Six-state clock model on the square lattice, with J₁, J₂ and J₄

The infinite square lattice consists of the integer points (x, y), with metric R² = x² + y². Each site has an angle φ that is a multiple of 60°, and H = Σ 2J cos(φᵢ − φⱼ), counting each pair once, with couplings labelled by symmetry class.

class | R² | example | pairs per site
1 | 1 | (0,0) to (1,0) | 2
2 | 2 | (0,0) to (1,1) | 2
4 | 5 | (0,0) to (2,1) | 4

Bound the ground-state energy per site, E₀, for (J₁, J₂, J₄) = (4, 3, −2), (−3, 1, 1), (−6, 3, −1), (3, 2, 1) and (−5, 4, 1).

With spatial averages C = ⟨2cos(φᵢ − φⱼ)⟩, the energy per site is E = 2J₁C₁ + 2J₂C₂ + 4J₄C₄. An inequality that holds in every state of a small cluster can be averaged over all the cluster's symmetry images. That makes it a linear constraint on these moments in any configuration, periodic or not. Below, a, b, c, … are the values on a cluster's sites, in order, and brackets give the classes of their pairs. Each step adds a constraint that the last optimum violates, and minimizes E again. The steps were picked from a wider search, with the final certificate known.

For (4, 3, −2), E = 8C₁ + 6C₂ − 8C₄. Term by term, E ≥ −44 at the moments (C₁, C₂, C₄) = (−2, −2, 2).
On the triangle a (0,0), b (2,1), c (1,2) [bc in class 2; ab, ac in 4], with [ab] for 2cos(a − b), −[ab] − [ac] + 2[bc] ≥ −4 in all 6³ states, so L₁ = 2 + C₂ − C₄ ≥ 0. It was −2 at the last optimum; now linear programming gives E ≥ −32 at (−2, 0, 2).
On the right triangle a (0,0), b (1,0), c (0,1) [ab, ac in 1; bc in 2], 3[ab] + 3[ac] + 2[bc] ≥ −8 in all 6³ states, so L₂ = 4 + 3C₁ + C₂ ≥ 0. It was −2; now E ≥ −80/3 at (−4/3, 0, 2).
On the sites of L₁, −3[ab] − 3[ac] + 2[bc] ≥ −8 in all 6³ states, so L₃ = 4 + C₂ − 3C₄ ≥ 0. It was −2; now E ≥ −22 at (−1, −1, 1).
On the square a (0,0), b (1,0), c (0,1), d (1,1) [ab, ac, bd, cd in 1; ad, bc in 2], [ab] + [ac] + [ad] + [bc] + [bd] + [cd] ≥ −4 in all 6⁴ states, so L₄ = 2 + 2C₁ + C₂ ≥ 0. It was −1; now E ≥ −20 at (−2, 2, 2).
On a (−1,−1), b (0,0), c (1,0), d (0,1) [bc, bd in 1; ab, cd in 2; ac, ad in 4], −[ab] − 2[ac] − 2[ad] + [bc] + [bd] + 2[cd] ≥ −6 in all 6⁴ states, so L₅ = 6 + 2C₁ + C₂ − 4C₄ ≥ 0. It was −4; now E ≥ −18 at (−1/2, −1, 1).
The certificate is E + 18 = 2L₁ + (5/2)L₄ + (3/2)L₅, in which no term is negative. From above, a search of periodic cells suggests φ = 300° where 3x + y ≡ 0 mod 6; φ = 240° for 5; φ = 180° for 4; φ = 120° for 3; φ = 60° for 2; otherwise φ = 0° (6-site cell). Per cell 2cos(φᵢ − φⱼ) sums to −6 over 12, −12 over 12 and 24 over 24 pairs, which matches the optimum, so E₀ = −18.
Relative to the ordering energy (a uniformly random configuration’s energy minus this one’s), 18, the gap went 144%, 78%, 48%, 22%, 11%, 0, and dropping one constraint reopens it to 15% (L₄) or 11% (L₅). Dropping just L₁ costs nothing. For general couplings the multipliers are 2J₂ − J₁ on L₁, (3J₁ + 2J₂ + 4J₄)/4 on L₄ and (J₁ − 2J₂ − 4J₄)/4 on L₅. Varying J₂ alone, the proof holds for 2 ≤ J₂ ≤ 6. Below 2 the structure is beaten by φ = 300° where 2x + y ≡ 0 mod 4; φ = 180° for 1; φ = 120° for 2; otherwise φ = 0° (4-site cell), with moments (−1, 0, 1). Above 6 it is beaten by φ = 240° where y ≡ 0 mod 2; otherwise φ = 60° (2-site cell), with moments (0, −2, 0).

For (−3, 1, 1), E = −6C₁ + 2C₂ + 4C₄. With L₁ to L₅, E ≥ −24 at (2, −2, −2).
On the sites of L₂, −3[ab] − 3[ac] + 2[bc] ≥ −8 in all 6³ states, so L₆ = 4 − 3C₁ + C₂ ≥ 0. It was −4; now E ≥ −16 at (2, 2, −2).
On (0,0), (1,0), (2,1) [ab in 1; bc in 2; ac in 4], −2[ab] + [ac] − [bc] ≥ −4 in all 6³ states, so L₇ = 4 − 2C₁ − C₂ + C₄ ≥ 0. It was −4, but (6/5, −2/5, −2) still reaches −16.
On the sites of L₁, 3[ab] + 3[ac] + 2[bc] ≥ −8 in all 6³ states, so L₈ = 4 + C₂ + 3C₄ ≥ 0. It was −12/5; now E ≥ −40/3 at (4/3, 0, −4/3).
On the sites of L₅, −[ab] + 2[ac] + 2[ad] − [bc] − [bd] + 2[cd] ≥ −6 in all 6⁴ states, so L₉ = 6 − 2C₁ + C₂ + 4C₄ ≥ 0. It was −2; now E ≥ −80/7 at (10/7, 2/7, −6/7).
On the sites of L₄, −[ab] − [ac] + [ad] + [bc] − [bd] − [cd] ≥ −4 in all 6⁴ states, so L₁₀ = 2 − 2C₁ + C₂ ≥ 0. It was −4/7; now E ≥ −21/2 at (5/4, 1/2, −1).
On the sites of L₅, −6[ab] + 4[ac] + 4[ad] − 5[bc] − 5[bd] + 3[cd] ≥ −18 in all 6⁴ states, so L₁₁ = 18 − 10C₁ − 3C₂ + 8C₄ ≥ 0. It was −4; now E ≥ −10 at (1, 0, −1).
The certificate is E + 10 = (3/4)L₉ + (13/8)L₁₀ + (1/8)L₁₁. Take φ = 240° where y ≡ 0 mod 4; φ = 180° for 3; φ = 60° for 2; otherwise φ = 0° (4-site cell). Per cell 2cos(φᵢ − φⱼ) sums to 8 over 8, 0 over 8 and −16 over 16 pairs, which matches the optimum, so E₀ = −10.
Relative to the ordering energy, 10, the gap went 140%, 60%, 60%, 33%, 14%, 5.0%, 0, and dropping one constraint reopens it to 7.5% (L₉), 12% (L₁₀) or 5.0% (L₁₁). The simpler choice of φ = 300° where y ≡ 0 mod 3; φ = 180° for 1; otherwise φ = 60° (3-site cell) has moments (1/2, −1, −1), so the certificate's nonzero term is L₁₁ = 8, and it lies (1/8)·8 = 1 above the lower bound.

For (−6, 3, −1), E = −12C₁ + 6C₂ − 4C₄. With L₁ to L₁₁, E ≥ −20 at (2, 2, 2).
The certificate is E + 20 = 6L₁₀ + 4(2 − C₄). Take φ = 0° everywhere. Per cell 2cos(φᵢ − φⱼ) sums to 4 over 2, 4 over 2 and 8 over 4 pairs, which matches the optimum, so E₀ = −20.
Relative to the ordering energy, 20, dropping one constraint reopens the gap to 10% (L₁₀). For general couplings the multipliers are 2J₂ on L₁₀, −2J₁ − 4J₂ on (2 − C₁) and −4J₄ on (2 − C₄). Varying J₄ alone, the proof holds for J₄ ≤ 0. Above 0 the structure is beaten by φ = 240° where y ≡ 0 mod 4; φ = 180° for 3; φ = 60° for 2; otherwise φ = 0° (4-site cell), with moments (1, 0, −1).

For (3, 2, 1), E = 6C₁ + 4C₂ + 4C₄. With L₁ to L₁₁, E ≥ −12 at (−2, 2, −2).
The certificate is E + 12 = 3L₄ + L₈ + (2 + C₄). Take φ = 180° where x + y ≡ 0 mod 2; otherwise φ = 0° (2-site √2×√2 cell). Per cell 2cos(φᵢ − φⱼ) sums to −8 over 4, 8 over 4 and −16 over 8 pairs, which matches the optimum, so E₀ = −12.
Relative to the ordering energy, 12, dropping one constraint reopens the gap to 22% (L₄) or 17% (L₈). As C₂ = 2 + L₈ − 3(2 + C₄), and C₂ ≤ 2 always, any configuration within ε of E₀ has 2 − 3ε ≤ C₂ ≤ 2.

For (−5, 4, 1), E = −10C₁ + 8C₂ + 4C₄. With L₁ to L₁₁, E ≥ −56/3 at (0, −2, −2/3).
On the sites of L₁, [ab] + [ac] + 2[bc] ≥ −4 in all 6³ states, so L₁₂ = 2 + C₂ + C₄ ≥ 0. It was −2/3; now E ≥ −17 at (1/2, −1, −1).
The certificate is E + 17 = (1/2)L₈ + 5L₁₀ + (5/2)L₁₂. Take φ = 300° where y ≡ 0 mod 3; φ = 180° for 1; otherwise φ = 60° (3-site cell). Per cell 2cos(φᵢ − φⱼ) sums to 3 over 6, −6 over 6 and −12 over 12 pairs, which matches the optimum, so E₀ = −17.
Relative to the ordering energy, 17, the gap went 9.8%, 0, and dropping one constraint reopens it to 33% (L₁₀) or 9.8% (L₁₂). Dropping just L₈ costs nothing. As C₂ = −1 − (1/2)L₈ + (3/2)L₁₂, any configuration within ε of E₀ has −1 − ε ≤ C₂ ≤ −1 + (3/5)ε.

The searches whose results were kept took 0.3 s.